Mean-field theory and entanglement in the XXZ model on a triangle

Each site has a spin ½ with Pauli matrices X, Y, Z, and a string is a product of these. Is the lowest energy of a product of single-site states also a lower bound on the lowest eigenvalue E₀?
  (a) H = −2X₁X₂ − 2Y₁Y₂ − 2X₁X₃ − 2Y₁Y₃ − 2X₂X₃ − 2Y₂Y₃ + Z₁Z₂ + Z₁Z₃ + Z₂Z₃
  (b) H = −4X₁X₂ − 4Y₁Y₂ − 4X₁X₃ − 4Y₁Y₃ − 4X₂X₃ − 4Y₂Y₃ + Z₁Z₂ + Z₁Z₃ + Z₂Z₃

Bounds are rounded outwards (lower ones down, upper ones up). Percentages come from the rounded numbers as printed.

(a) Such a product, with Bloch vectors (xᵢ, yᵢ, zᵢ), has the energy E = −2x₁x₂ − 2y₁y₂ − 2x₁x₃ − 2y₁y₃ − 2x₂x₃ − 2y₂y₃ + z₁z₂ + z₁z₃ + z₂z₃. Each vector has length at most 1, so with one Lagrange multiplier for each site,
  L = 4(x₁² + y₁² + z₁²) + 4(x₂² + y₂² + z₂²) + 4(x₃² + y₃² + z₃²) ≤ 12,
and completing the squares gives
  2E + L = (2x₁ − x₂ − x₃)² + 3(x₂ − x₃)² + (2y₁ − y₂ − y₃)² + 3(y₂ − y₃)² + (1/4)(4z₁ + z₂ + z₃)² + (3/20)(5z₂ + z₃)² + (18/5)z₃².
So every product of single-site states, and every mixture of them, has E ≥ −6.

Now allow entanglement, and take the state (unnormalized, with Z = 1 on ↑):
  |↑↓↓⟩ + |↓↑↓⟩ + |↓↓↑⟩ on sites 1, 2 and 3, with ⟨X₁X₂⟩ = ⟨X₁X₃⟩ = ⟨Y₁Y₂⟩ = ⟨Y₁Y₃⟩ = ⟨X₂X₃⟩ = ⟨Y₂Y₃⟩ = 2/3, ⟨Z₁Z₂⟩ = ⟨Z₁Z₃⟩ = ⟨Z₂Z₃⟩ = −1/3
This gives ⟨H⟩ = −2·(2/3) − 2·(2/3) − 2·(2/3) − 2·(2/3) − 2·(2/3) − 2·(2/3) − 1/3 − 1/3 − 1/3 = −9. That is 50% deeper than the bound on products. So mean-field theory gives no lower bound, and every ground state is entangled.

On any set of mutually anticommuting strings P, Σ⟨P⟩² ≤ 1, because the operator Σ⟨P⟩P has the mean Σ⟨P⟩² and squares to that same number. These inequalities can be added with weights. The weighted sets
  1 × {Y₁Y₂, X₂X₃, Z₁Z₃}
  1 × {X₁X₂, Y₁Y₃, Z₂Z₃}
  1 × {X₁X₃, Y₂Y₃, Z₁Z₂}
add up to ⟨X₁X₂⟩² + ⟨Y₁Y₂⟩² + ⟨X₁X₃⟩² + ⟨Y₁Y₃⟩² + ⟨X₂X₃⟩² + ⟨Y₂Y₃⟩² + ⟨Z₁Z₂⟩² + ⟨Z₁Z₃⟩² + ⟨Z₂Z₃⟩² ≤ 3. By Cauchy–Schwarz, with each squared coupling divided by its coefficient in that sum,
  ⟨H⟩² ≤ 3·(4 + 4 + 4 + 4 + 4 + 4 + 1 + 1 + 1) = 81,
so all states have ⟨H⟩ ≥ −9. The bounds meet, so E₀ = −9.

(b) Here E = −4x₁x₂ − 4y₁y₂ − 4x₁x₃ − 4y₁y₃ − 4x₂x₃ − 4y₂y₃ + z₁z₂ + z₁z₃ + z₂z₃. With
  L = 8(x₁² + y₁² + z₁²) + 8(x₂² + y₂² + z₂²) + 8(x₃² + y₃² + z₃²) ≤ 24,
we have
  2E + L = 2(2x₁ − x₂ − x₃)² + 6(x₂ − x₃)² + 2(2y₁ − y₂ − y₃)² + 6(y₂ − y₃)² + (1/8)(8z₁ + z₂ + z₃)² + (7/72)(9z₂ + z₃)² + (70/9)z₃².
So every product of single-site states has E ≥ −12.

Now allow entanglement, and take the state:
  |↑↓↓⟩ + |↓↑↓⟩ + |↓↓↑⟩ on sites 1, 2 and 3, with ⟨X₁X₂⟩ = ⟨X₁X₃⟩ = ⟨Y₁Y₂⟩ = ⟨Y₁Y₃⟩ = ⟨X₂X₃⟩ = ⟨Y₂Y₃⟩ = 2/3, ⟨Z₁Z₂⟩ = ⟨Z₁Z₃⟩ = ⟨Z₂Z₃⟩ = −1/3
This gives ⟨H⟩ = −4·(2/3) − 4·(2/3) − 4·(2/3) − 4·(2/3) − 4·(2/3) − 4·(2/3) − 1/3 − 1/3 − 1/3 = −17. That is 42% deeper than the bound on products, so the ground state is entangled.

The weighted sets
  1 × {Y₁Y₂, X₂X₃, Z₁Z₃}
  1 × {X₁X₂, Y₁Y₃, Z₂Z₃}
  1 × {X₁X₃, Y₂Y₃, Z₁Z₂}
add up to ⟨X₁X₂⟩² + ⟨Y₁Y₂⟩² + ⟨X₁X₃⟩² + ⟨Y₁Y₃⟩² + ⟨X₂X₃⟩² + ⟨Y₂Y₃⟩² + ⟨Z₁Z₂⟩² + ⟨Z₁Z₃⟩² + ⟨Z₂Z₃⟩² ≤ 3. By Cauchy–Schwarz,
  ⟨H⟩² ≤ 3·(16 + 16 + 16 + 16 + 16 + 16 + 1 + 1 + 1) = 297,
so all states have ⟨H⟩ ≥ −3√33 ≥ −17.2337.

Hence −17.2337 ≤ E₀ ≤ −17, a gap of 1.4% of the trial energy's depth below the spectrum's mean (at 0). Numerically (uncertified) E₀ ≈ −17.0000, so the lower bound has all of the slack.